Torsional levels of 2-methylphenol

Let φ be the C(also bonded to C and C)–C–O–H dihedral angle of 2-methylphenol (SMILES Cc1ccccc1O). In cm⁻¹, on 2π-periodic functions,

H = −F d²/dφ² + V, F = 21, V = 660 + 28 cos φ − 638 cos 2φ + 38 cos 3φ + 44 cos 4φ.

V was fitted to MP2/def2-TZVP energies along a relaxed scan (rms error 5 cm⁻¹), and F to the inverse reduced moment of inertia; the rounded numbers define H. Let E₀ < E₁ < … be the levels whose states are even in φ. Bound the ground level E₀ and the spacings above it, and find what they prove about the shape of 2-methylphenol. All claims are about this model, not about experiment.

Bounds, including derived ones, the tabulated min U and any figure marked "at least", are rounded outwards (lower ones down, upper ones up). Percentages come from the printed numbers.

Between 0° and 180°, V peaks at 92° (1343.1). The well at 0° has V = 132.00 and V″ = 1478.0, so its harmonic quantum is √(2·21·1478.0) = 249.15 and its harmonic ground level 256.58. The well at 180° has V = 0.00 and V″ = 2218.0, so its harmonic quantum is √(2·21·2218.0) = 305.21 and its harmonic ground level 152.61.

For any S(φ), Barta's inequality with exp S gives E₀ ≥ min U, where U = V − 21(S″ + S′²). A cosine series S makes U a polynomial in cos φ, whose minimum is checked by Sturm's theorem.

S = −3.1 cos φ gives U ≈ 559.1 − 37.1 cos φ − 537.1 cos 2φ + 38.0 cos 3φ + 44.0 cos 4φ, with the minima 66.9 at 0° and 65.1 at 180°.

S = −3.2 cos φ + 0.95 cos 2φ gives a U with the minima 144.60 at 0° and 143.18 at 165°.

S = −5.2324 cos φ + 1.00557 cos 2φ + 0.23218 cos 3φ gives a U with the minima 150.470 at 0°, 150.470 at 154° and 150.466 at 180°.

cosines in S | best min U found | distance to the upper bound 150.680931, relative to the zero-point energy 151 | time
1 | 65.1 | 57% | 60 ms
2 | 143.1 | 5.0% | 100 ms
3 | 150.46 | 0.15% | 200 ms
4 | 150.663 | 0.012% | 200 ms
6 | 150.68078 | 0.00010% | 400 ms

Excited levels need another argument. Keep cos mφ for m ≤ M. Within the omitted waves H ≥ 21m², and only the first 4 of them couple back, so a finite matrix bounds every level from below. That floor passes E₁ only from m ≈ √(258.5/21) = 3.5. The upper ends are Ritz values, and the results after this table use M = 16. Rows that would repeat the one above are left out.

M | E₀ | E₁ | time
4 | [125, 165] | [240, 266] | 4 ms
8 | [150.674, 150.697] | [258.50167, 258.50259] | 7 ms
12 | [150.680930, 150.680931] | [258.501993, 258.501994] | 9 ms

In this table Barta's bound with 4 cosines is passed at M = 8. The lowest harmonic level, 152.61, is too high by at least 1.9.

With E₁ in [258.501993, 258.501994], the spacing E₁ − E₀ is 107.82 to 107.83. The same truncation works in the other sector, where the bounds are subtracted before rounding. Among sin mφ, the lowest level is 296.01 to 296.02 above E₀. E₀ is about 1192.4 below the lowest peak, at 92°.

Which levels belong to the well at 0°? A Ritz vector's residual, over the certified distance to the neighbouring levels, bounds the error in any probability (Davis–Kahan), here by 3×10⁻⁶. The weights from 0° to 92°, with its symmetric images, are:

level | energy | weight
E₀ | [150.680930, 150.680931] | ≤ 0.001
E₁ | [258.501993, 258.501994] | ≥ 0.999

So E₁ is the first of these levels to lie mostly in that range, and it is below the well's rim, 1343.1. That conformer of 2-methylphenol is 107.82 to 107.83 cm⁻¹ above the ground level. Against the well at 180°, the minima alone would say 132.00, and the harmonic levels 103.97.

Gaps and ratios use the printed bounds unless stated. Intermediate decimals and uncertified values are each rounded from full precision.